Deep tunnelling of CD₃ in difluoro(methoxy)methane

The CD₃ group of difluoro(methoxy)methane (SMILES COC(F)F), with the dihedral H–C–O–C near 50°, turns about its C–O bond. In cm⁻¹, on 2π-periodic functions,

H = −2.89 d²/dφ² + V, V = 567(1 − cos 3φ)/2 − 6(1 − cos 6φ)/2.

V was fitted to MP2/def2-TZVP energies along a relaxed scan, and F = 2.89 comes from the reduced moment of inertia; the rounded numbers define H.

The ground state, of energy E₀, has period 2π/3. The lowest level whose state gains a phase exp(2πi/3) over that angle lies higher by δ. Bound δ without subtracting two energies. All claims are about this model, not about experiment.

Bounds on E₀, δ and the integrals M and R are rounded outwards (lower ones down, upper ones up), but the tabulated q± and ψ± to the nearest. Ratios, percentages and bounds on δ come from the printed numbers.

Put θ = 3φ, let ψ be the ground state, and write M = ∫ψ² dθ and R = ∫ψ⁻² dθ over one period. Write the other state as fψ, with f(θ + 2π) = exp(2πi/3)f(θ). Then δ = min 26.01∫ψ²|f′|²/∫ψ²|f|². Over any period f changes by √3|f|, so by Cauchy–Schwarz 3|f|² ≤ R∫ψ²|f′|², and δ ≥ 78.03/(MR). Since 4·6 < 567, V rises all the way from θ = 0 to π, and ψ falls. Now try f = 1 + (exp(2πi/3) − 1)t, with t(θ) = R⁻¹∫₀^θ ψ⁻². It has |f|² = 1 − 3t(1 − t), and ψ²t ≤ θ/R up to π, so ∫ψ²|f|² ≥ M − 3π²/R and δ ≤ 78.03/(MR − 3π²).

A rough E₀ is enough. With c = cos θ, exp(2.16c) has local energy 156.1477 − 227.3184c + 127.3523c² ≥ 54.7, which is Barta's lower bound. The state cos^8(θ/2) has ⟨c⟩ = 8/9 and energy 26.01·8²/60 + 567/18 − 6·17/(9·10) ≈ 27.74 + 31.50 − 1.13. So 54.7 ≤ E₀ ≤ 58.2.

Start at the barrier top with ψ = 1, ψ′ = 0, and follow ψ″ = qψ, q = (V − E₀)/26.01, into the well. By Sturm's comparison a larger q makes ψ larger. On 6 steps of 30°, use q₊ = (max V − 54.7)/26.01 or q₋ = (min V − 58.2)/26.01, with values of ψ± at each step's end:

θ | V | q₋ | q₊ | ψ₋ | ψ₊
180° to 150° | 567.0 to 527.5 | 18.04 | 19.70 | 4.68 | 5.16
150° to 120° | 527.5 to 420.8 | 13.94 | 18.18 | 34.8 | 48.6
120° to 90° | 420.8 to 277.5 | 8.431 | 14.07 | 181 | 369
90° to 60° | 277.5 to 137.3 | 3.039 | 8.566 | 581 | 1940
60° to 30° | 137.3 to 36.5 | −0.8350 | 3.174 | 1070 | 6320
30° to 0° | 36.5 to 0.0 | −2.238 | −0.7004 | held | 11900

The first entries are cosh(4.248π/6) and cosh(4.438π/6). ψ₋ is held constant from the step on which it would turn down, since the true ψ keeps rising. Integrating exactly, M ≤ 2∫ψ₊² ≤ 1.11×10⁸ and R ≤ 2∫ψ₋⁻² ≤ 0.472, which already proves δ ≥ 1.48×10⁻⁶ cm⁻¹. The table refines the steps, and its starred rows use 57.949 ≤ E₀ ≤ 57.95, from 11 plane waves and a Schur complement.

steps | M | R | δ | upper/lower | time
6 | [2120000, 1.11×10⁸] | [0.450, 0.472] | [1.48×10⁻⁶, 8.18×10⁻⁵] | 55 | 1 ms
20 | [9470000, 3.33×10⁷] | [0.4515, 0.4559] | [5.13×10⁻⁶, 1.83×10⁻⁵] | 3.6 | 2 ms
100 | [1.50×10⁷, 2.15×10⁷] | [0.4521, 0.4542] | [7.99×10⁻⁶, 1.16×10⁻⁵] | 1.45 | 8 ms
500 | [1.65×10⁷, 1.96×10⁷] | [0.4522, 0.4540] | [8.76×10⁻⁶, 1.05×10⁻⁵] | 1.20 | 40 ms
2500 | [1.68×10⁷, 1.93×10⁷] | [0.4523, 0.4540] | [8.90×10⁻⁶, 1.03×10⁻⁵] | 1.16 | 200 ms
2500* | [1.695×10⁷, 1.712×10⁷] | [0.453796, 0.453816] | [1.004×10⁻⁵, 1.015×10⁻⁵] | 1.011 | 200 ms
20000* | [1.7025×10⁷, 1.7046×10⁷] | [0.4538044, 0.4538073] | [1.0087×10⁻⁵, 1.0100×10⁻⁵] | 1.0013 | 1.4 s

At 2500 steps the rough E₀ accounts for 93% of ln(upper/lower). In the end E₀ is known to 0.001 cm⁻¹ and δ to 1.3×10⁻⁸, or 0.13% of itself; subtraction would need both levels to 10 digits (uncertified, it gives 1.0093×10⁻⁵). Half a tunnelling period of the CD₃ group in difluoro(methoxy)methane is about 1.7×10⁻⁶ s. Mathieu's deep-well formula 156.06·√(2/π)·s^(3/4)·exp(−4√s), with s = 567/26.01 ≈ 21.7993 and the term −6(1 − cos 6φ)/2 ignored, gives 9.73×10⁻⁶, or 0.965 times the lower bound.

Gaps and ratios use the printed bounds unless stated. Intermediate decimals and uncertified values are each rounded from full precision. The final bounds are the row with 20000 steps, and the worked staircase is the first row.